Zero-range trimers of three nucleons of total spin and isospin 1/2

Three nucleons of total spin and isospin 1/2 are at rest in the continuum, with orbital angular momentum L = 0. Units are MeV and fm, with ħ²/2m = 20.74. The spin-singlet and spin-triplet pairs have zero-range s-wave forces, which act only while the third particle's wave number q is below Λ = 2.5. The scattering length is a₁ = −5, −10, −23.7, ∞, 20 or 6 for the first, with a₂ = ∞. Enclose the trimers' energies E = −B.

Bounds and ranges are rounded outwards (lower ends down, upper ends up), with λ and each entry of Schur's maximum rounded up. Percentage excesses and successive ratios come from the printed bounds.

Counting levels. Below the dimer threshold, the number of levels under −B equals the number of eigenvalues above 1 of the Skorniakov–Ter-Martirosian kernel K(q, q′) on 0 < q < Λ (Birman–Schwinger). With k = ħ²/2m, a pair ij and its spectator l have kinetic energy κp² + νq², where κ = kᵢ + kⱼ and ν = kₗ + kᵢkⱼ/κ, and d(q) is the pair's inverse scattering amplitude. Passing a particle k from a pair κ to a pair κ′ contributes w/(π sin φ) times the Legendre function Q₀(z) = artanh(1/z), where sin φ = k/√(κκ′) and w counts the spin-weighted exchanges:
spin-singlet has κ = 41.48 and ν = 31.11, so d₁(q) = √(0.75q² + 0.02411B) − 1/a₁;
spin-triplet has κ = 41.48 and ν = 31.11, so d₂(q) = √(0.75q² + 0.02411B) − 1/a₂;
w = 1/2 and sin φ ≈ 0.5000 give K₁₁ ≈ 0.3183 Q₀[(41.48q² + 41.48q′² + B)/(41.48qq′)]/√(d₁(q) d₁(q′));
w = 3/2 and sin φ ≈ 0.5000 give K₁₂ ≈ 0.9549 Q₀[(41.48q² + 41.48q′² + B)/(41.48qq′)]/√(d₁(q) d₂(q′));
w = 1/2 and sin φ ≈ 0.5000 give K₂₂ ≈ 0.3183 Q₀[(41.48q² + 41.48q′² + B)/(41.48qq′)]/√(d₂(q) d₂(q′)).
K is symmetric. These decimals are rounded, and everything is calculated from the unrounded κ, ν and sin φ.

Scale invariance. At B = 1/a = 0 and without the cut-off, each block multiplies q^(is − 1/2) by 2w sinh(φs)/[s sin 2φ cosh(πs/2)]. At s = 0 these form the matrix [0.6046, 1.8138; 1.8138, 0.6046], whose top eigenvalue is at most λ = 2.419. It falls to 1 at s₀ ∈ [1.00623, 1.00624], so when every a is infinite there is an Efimov tower, with energy ratios tending to exp(2π/s₀) ≈ 515. Since Q₀ is positive and falls as B grows, Schur's test rules out levels below −B if d(q) ≥ λq√(ν/κ) for all q < Λ. Take a₁ = −23.7. The worst q is Λ, so B ≤ max of κ(λΛ√(ν/κ) + 1/a)² − νΛ², that is of 926 and 944.

Sharper tests. A trace of K² or K⁴ below 1 also excludes levels. For two-sided bounds, K is interpolated at n Gauss points on each of about 5 panels (more at shallower depths). Analyticity bounds the error in the Hilbert–Schmidt norm by a δ ∝ 3⁻ⁿ, and no eigenvalue moves by more. For the lowest level:
test | B ≥ | B ≤ | its excess over the best lower bound | time
Schur's test | – | 944 | 12564% | <0.01 s
tr K² < 1 | – | 12.6 | 69% | 0.06 s
tr K⁴ < 1 | – | 8.01 | 7.5% | 0.07 s
n = 7, δ ≈ 0.086 | 4.3 | 13 | 74% | 0.1 s
n = 10, δ ≈ 0.0032 | 7.31 | 7.60 | 2.0% | 0.1 s
n = 14, δ ≈ 3.9×10⁻⁵ | 7.4524 | 7.4561 | 0.025% | 0.1 s
n = 19, δ ≈ 1.6×10⁻⁷ | 7.454242 | 7.454275 | 0.00044% | 0.2 s
At that level K's largest eigenvalues in size are about 1.000, −0.500, 0.205, −0.102 and 0.041; all but the 1 are slack in the traces. The leading eigenvector is 50% spin-singlet and 50% spin-triplet. As the depth below threshold shrinks, the three highest eigenvalues rise (uncertified; the trace runs over all, unrounded):
depth | first | second | third | tr K²
700 | 0.0627 | 0.00039 | 3.0×10⁻⁶ | 0.004910
70 | 0.4483 | 0.0319 | 0.00249 | 0.2525
7 | 1.014 | 0.2118 | 0.0435 | 1.343
0.7 | 1.403 | 0.4872 | 0.1572 | 2.790
0.07 | 1.610 | 0.7339 | 0.3071 | 4.049
0.0007 | 1.725 | 0.9766 | 0.5381 | 5.375
7×10⁻⁶ | 1.733 | 1.020 | 0.6282 | 5.770

The spectrum, with n = 19 (14 for the last column) and up to five levels. Depths are measured from the threshold.
a₁ | threshold B | depths of the levels | any other is shallower than
−5 | 0 | [5.073, 5.074] | 2×10⁻⁷
−10 | 0 | [6.504, 6.506] | 2×10⁻⁷
−23.7 | 0 | [7.454, 7.455]; [0.0001729, 0.0001730] | 2×10⁻⁷
∞ | 0 | [8.2082, 8.2084]; [0.015610, 0.015611]; [3.0307×10⁻⁵, 3.0309×10⁻⁵] | 2×10⁻⁷
20 | 0.1037 | [9.069, 9.070]; [0.01333, 0.01334] | 1×10⁻⁵
6 | 1.152 | [10.59, 10.60] | 0.0001
At a = ∞ successive ratios lie in [525.7, 525.9] and [515.0, 515.1], against the limit of about 515.